The order of the low levels of BLiH⁷⁺ (isosceles triangle with apex angle 90°, R = 0.8 bohr)

Two electrons move in the continuum around fixed nuclei: B and Li are each a distance R from H, at an angle of 90°, where R = 0.8. In atomic units Ĥ = h₁ + h₂ + 1/r₁₂, with h = −∇²/2 − 5/r_B − 1/r_H − 3/r_Li. Energies omit the nuclear repulsion, 3/0.8 + 5/0.8 + 15/1.1314 ≈ 23.258. The point group is Cs, with B at (0.44, 0, 0), H at (−0.20, −0.48, 0) and Li at (−0.68, 0.16, 0). Levels are numbered 1¹A′, 2¹A′, … in each sector. How much of their order can be proved?

Bounds are rounded outwards (lower ones down, upper ones up). Gaps come from the printed numbers.

The states of h below −1.97 are counted by the eigenvalues above 1 of its Birman–Schwinger kernel. Expanding that in 1950 Sturmians, with a bound on the rest, shows that eigenvalue number 30 is at most 0.972, so there are only 29: 19×a′ + 10×a″. Gaussian orbitals |i⟩ approximate those, and 4×a′ + 2×a″ more allow for correlation. Bounds on their residuals prove h ≥ Σ eᵢ|i⟩⟨i| − 1.97(1 − P), where P projects on all 35. These are the main ones used below, with their radius about the centre of charge, their mean inverse distance from each kind of centre (which shows where they sit) and their e:

orbital | √⟨r²⟩ | ⟨1/r_B⟩ | ⟨1/r_H⟩ | ⟨1/r_Li⟩ | e
1a′ | 0.543 | 4.96 | 1.29 | 0.91 | −16.484
2a′ | 0.762 | 1.16 | 1.48 | 2.91 | −10.340
3a′ | 0.886 | 1.34 | 1.82 | 1.16 | −7.120
1a″ | 0.941 | 1.35 | 1.10 | 0.95 | −6.621
4a′ | 0.97 | 1.41 | 1.09 | 1.47 | −5.872
5a′ | 1.3 | 1.38 | 0.80 | 0.68 | −5.668

Without repulsion a configuration has its bare energy, the sum of its e. A state with an electron outside P is only known to lie above −16.484 − 1.97 = −18.454, a ceiling on every bound from these orbitals. Bazley's projection restores part of the repulsion: by Cauchy–Schwarz, 1/r₁₂ is at least the operator that is (Q r₁₂ Q)⁻¹ on a set Q of configurations and 0 elsewhere, so that replacement lowers every level. Here Q holds all 1225 products, and the true Ĥ in the same space gives upper bounds (21 s). Each gap is relative to the level's distance below the one-electron ion at −16.459.

level | leading configuration (uncertified) | its bare energy | lower | upper | gap
1¹A′ | (1a′)² 98% | −16.484 − 16.484 = −32.968 | −30.338 | −29.985 | 2.6%
1³A′ | 1a′ 2a′ over 99% | −16.484 − 10.340 = −26.824 | −25.846 | −25.790 | 0.60%
2¹A′ | 1a′ 2a′ 98% | −16.484 − 10.340 = −26.824 | −25.729 | −25.626 | 1.1%
2³A′ | 1a′ 3a′ 98% | −16.484 − 7.120 = −23.604 | −22.480 | −22.420 | 1.0%
3¹A′ | 1a′ 3a′ 97% | −16.484 − 7.120 = −23.604 | −22.365 | −22.262 | 1.8%
1³A″ | 1a′ 1a″ 98% | −16.484 − 6.621 = −23.105 | −21.973 | −21.918 | 1.0%
1¹A″ | 1a′ 1a″ 96% | −16.484 − 6.621 = −23.105 | −21.871 | −21.781 | 1.7%
3³A′ | 1a′ 4a′ 79% | −16.484 − 5.872 = −22.356 | −21.281 | −21.197 | 1.8%
4¹A′ | 1a′ 4a′ 73% | −16.484 − 5.872 = −22.356 | −21.153 | −20.976 | 3.9%
4³A′ | 1a′ 5a′ 79% | −16.484 − 5.668 = −22.152 | −21.133 | −21.072 | 1.3%
5¹A′ | 1a′ 5a′ 72% | −16.484 − 5.668 = −22.152 | −21.019 | −20.908 | 2.5%

The same calculation puts every other level at −20.283 or above, so exactly 6·1 + 5·3 = 21 states lie lower, counting each level's spin and spatial degeneracy. The proved order is 1¹A′ < 1³A′ < 2¹A′ < 2³A′ < 3¹A′ < 1³A″ < 1¹A″ < 3³A′ < {4¹A′, 4³A′, 5¹A′}, with chains of overlapping enclosures in braces. Within braces, 4³A′ lies below 5¹A′.

Separate Temple–Lehmann bounds with correlated Gaussians narrow 1¹A′ to [−30.0028959, −30.0028465], 1³A′ to [−25.793199, −25.792984], 2¹A′ to [−25.63396, −25.63320] and 1³A″ to [−21.92423, −21.92259].

Where one configuration makes up at least half of both a triplet and a singlet of the same symmetry, the best of these enclosures test Hund's rule. The means are those of the pure configuration in each spin:

configuration | levels | ⟨r₁₂⟩ | ⟨1/r₁₂⟩ | singlet − triplet | lower level
1a′ 2a′ | 1³A′, 2¹A′ | 1.10, 1.06 | 1.01, 1.19 | [0.159024, 0.159999] | triplet
1a′ 3a′ | 2³A′, 3¹A′ | 0.988, 0.929 | 1.19, 1.40 | [0.055, 0.218] | triplet
1a′ 1a″ | 1³A″, 1¹A″ | 0.981, 0.920 | 1.21, 1.41 | [0.05159, 0.14323] | triplet
1a′ 4a′ | 3³A′, 4¹A′ | 1.05, 0.995 | 1.19, 1.44 | [0.044, 0.305] | triplet
1a′ 5a′ | 4³A′, 5¹A′ | 1.10, 1.08 | 1.07, 1.30 | [0.053, 0.225] | triplet